The Neumann gap of a polyomino of 26 squares

· · · · · · A B · ·
· · · · · · C · · ·
· · · · · D E F G ·
· · · H · · I · · ·
J K L M N O P Q R S
T · · U · V · W · ·
· · · · · · · X · ·
· · · · · · · Y · ·
· · · · · · · Z · ·

With ∂ψ/∂n = 0 on the boundary of these 26 unit squares, the continuum −∇² has λ₁ = 0. Bound λ₂. How good are the upper bounds from its area and moments?

Bounds are rounded outwards (lower ones down, upper ones up). Widths and ratios come from the printed bounds.

Let m be the mean of ψ on a square. Over adjacent pairs, Σ(m − m′)² ≤ ∫|∇ψ|², and the variance within the squares is at most ∫|∇ψ|²/π². Adding the variances between and within them gives 1/λ₂ ≤ 1/a + 1/π², where a is the gap of the squares' graph Laplacian.

The graph is a tree. Join every pair of squares by its path. By Cauchy–Schwarz, 26/a is at most the largest total length of the paths through one link.

link | smaller side | sizes | each side's summed distances to it | total length
OP | HJKLMNOTUV | 10, 16 | 28, 45 | 10×16 + 16×28 + 10×45 = 1058
NO | HJKLMNTU | 8, 18 | 19, 62 | 8×18 + 18×19 + 8×62 = 982
MN | HJKLMTU | 7, 19 | 12, 80 | 7×19 + 19×12 + 7×80 = 921
IP | ABCDEFGI | 8, 18 | 17, 58 | 8×18 + 18×17 + 8×58 = 914
EI | ABCDEFG | 7, 19 | 10, 76 | 7×19 + 19×10 + 7×76 = 855
PQ | QRSWXYZ | 7, 19 | 13, 63 | 7×19 + 19×13 + 7×63 = 821
LM | JKLT | 4, 22 | 6, 101 | 4×22 + 22×6 + 4×101 = 624
QW | WXYZ | 4, 22 | 6, 85 | 4×22 + 22×6 + 4×85 = 560
KL | JKT | 3, 23 | 3, 123 | 3×23 + 23×3 + 3×123 = 507
WX | XYZ | 3, 23 | 3, 107 | 3×23 + 23×3 + 3×107 = 459
CE | ABC | 3, 23 | 3, 99 | 3×23 + 23×3 + 3×99 = 435
JK | JT | 2, 24 | 1, 146 | 2×24 + 24×1 + 2×146 = 364
XY | YZ | 2, 24 | 1, 130 | 2×24 + 24×1 + 2×130 = 332
AC | AB | 2, 24 | 1, 122 | 2×24 + 24×1 + 2×122 = 316
EF | FG | 2, 24 | 1, 102 | 2×24 + 24×1 + 2×102 = 276
QR | RS | 2, 24 | 1, 92 | 2×24 + 24×1 + 2×92 = 256
JT | T | 1, 25 | 0, 170 | 25 + 170 = 195
YZ | Z | 1, 25 | 0, 154 | 25 + 154 = 179
AB | B | 1, 25 | 0, 146 | 25 + 146 = 171
FG | G | 1, 25 | 0, 126 | 25 + 126 = 151
RS | S | 1, 25 | 0, 116 | 25 + 116 = 141
HM | H | 1, 25 | 0, 110 | 25 + 110 = 135
MU | U | 1, 25 | 0, 110 | 25 + 110 = 135
DE | D | 1, 25 | 0, 104 | 25 + 104 = 129
OV | V | 1, 25 | 0, 88 | 25 + 88 = 113

So a ≥ 13/529 and λ₂ ≥ 0.0245. The Laplacian has the diagonal (2, 1, 2, 1, 4, 2, 1, 1, 2, 2, 2, 2, 4, 2, 3, 3, 3, 2, 1, 1, 1, 1, 2, 2, 2, 1). With 0.0423 taken off it, the pivots are 1.96, 0.447, 0.863, 0.958, 1.75, 1.39, 0.237, 0.958, 0.443, 1.96, 1.45, 1.27, 2.12, 1.49, 2.29, 0.263, −0.849, 3.14, 0.639, 0.122, 0.140, 1.12, 1.17, 1.10, 1.05, 0.0040. Only Q's is negative, so a > 0.0423 and λ₂ ≥ 0.0421. From above, try a bilinear ψ with these corner values:

  ·   ·   ·   ·   ·   · −12 −12 −12   ·   ·
  ·   ·   ·   ·   ·   · −11 −11 −12   ·   ·
  ·   ·   ·   ·   ·  −9 −10 −10 −10 −10   ·
  ·   ·   ·  14  14  −9  −8  −8 −10 −10   ·
 23  22  19  15  12   5  −3  −5  −7  −8  −8
 24  23  19  15  12   4   0  −6  −7  −8  −8
 24  24   ·  14  14   2   3  −8  −8   ·   ·
  ·   ·   ·   ·   ·   ·   · −10 −10   ·   ·
  ·   ·   ·   ·   ·   ·   · −11 −11   ·   ·
  ·   ·   ·   ·   ·   ·   · −11 −11   ·   ·

Summed from A to Z, ∫|∇ψ|² = (6 + 4 + 6 + 10 + 24 + 16 + 0 + 24 + 106 + 12 + 76 + 96 + 54 + 340 + 238 + 118 + 16 + 6 + 0 + 4 + 24 + 40 + 16 + 24 + 6 + 0)/6 = 211, ∫ψ² = (4764 + 4972 + 3972 + 2920 + 2928 + 3256 + 3600 + 6816 + 1348 + 19050 + 15538 + 10452 + 6588 + 2620 + 196 + 496 + 1414 + 2028 + 2304 + 20308 + 6816 + 196 + 1900 + 2928 + 3972 + 4356)/36 = 7541/2 and ∫ψ = −11/4. Without its mean, ψ gives λ₂ ≤ 0.0560. On triangles of diameter h, Crouzeix–Raviart elements with Liu's correction, and conforming linear ones, give these lower and upper bounds:

h | edges | lower | upper | width/upper | time
1 | 183 | 0.0440 | 0.0567 | 22% | 10 ms
1/2 | 678 | 0.0476 | 0.0528 | 9.8% | 20 ms
1/4 | 2604 | 0.0491 | 0.0513 | 4.3% | 60 ms
1/8 | 10200 | 0.04975 | 0.05060 | 1.7% | 0.5 s (also bounding λ₃ to λ₆)

From the picture's lower left corner, the centroid is (74/13, 125/26), the variances of x and y are 3046/507 and 7153/2028, and their covariance is 149/338. So 4x + y, less its mean, gives λ₂ ≤ 0.165, which is 3.3 times the table's 0.05060. The disc of equal area (Szegő–Weinberger) gives 1.8412²π/26 ≤ 0.410, or 8.1 times.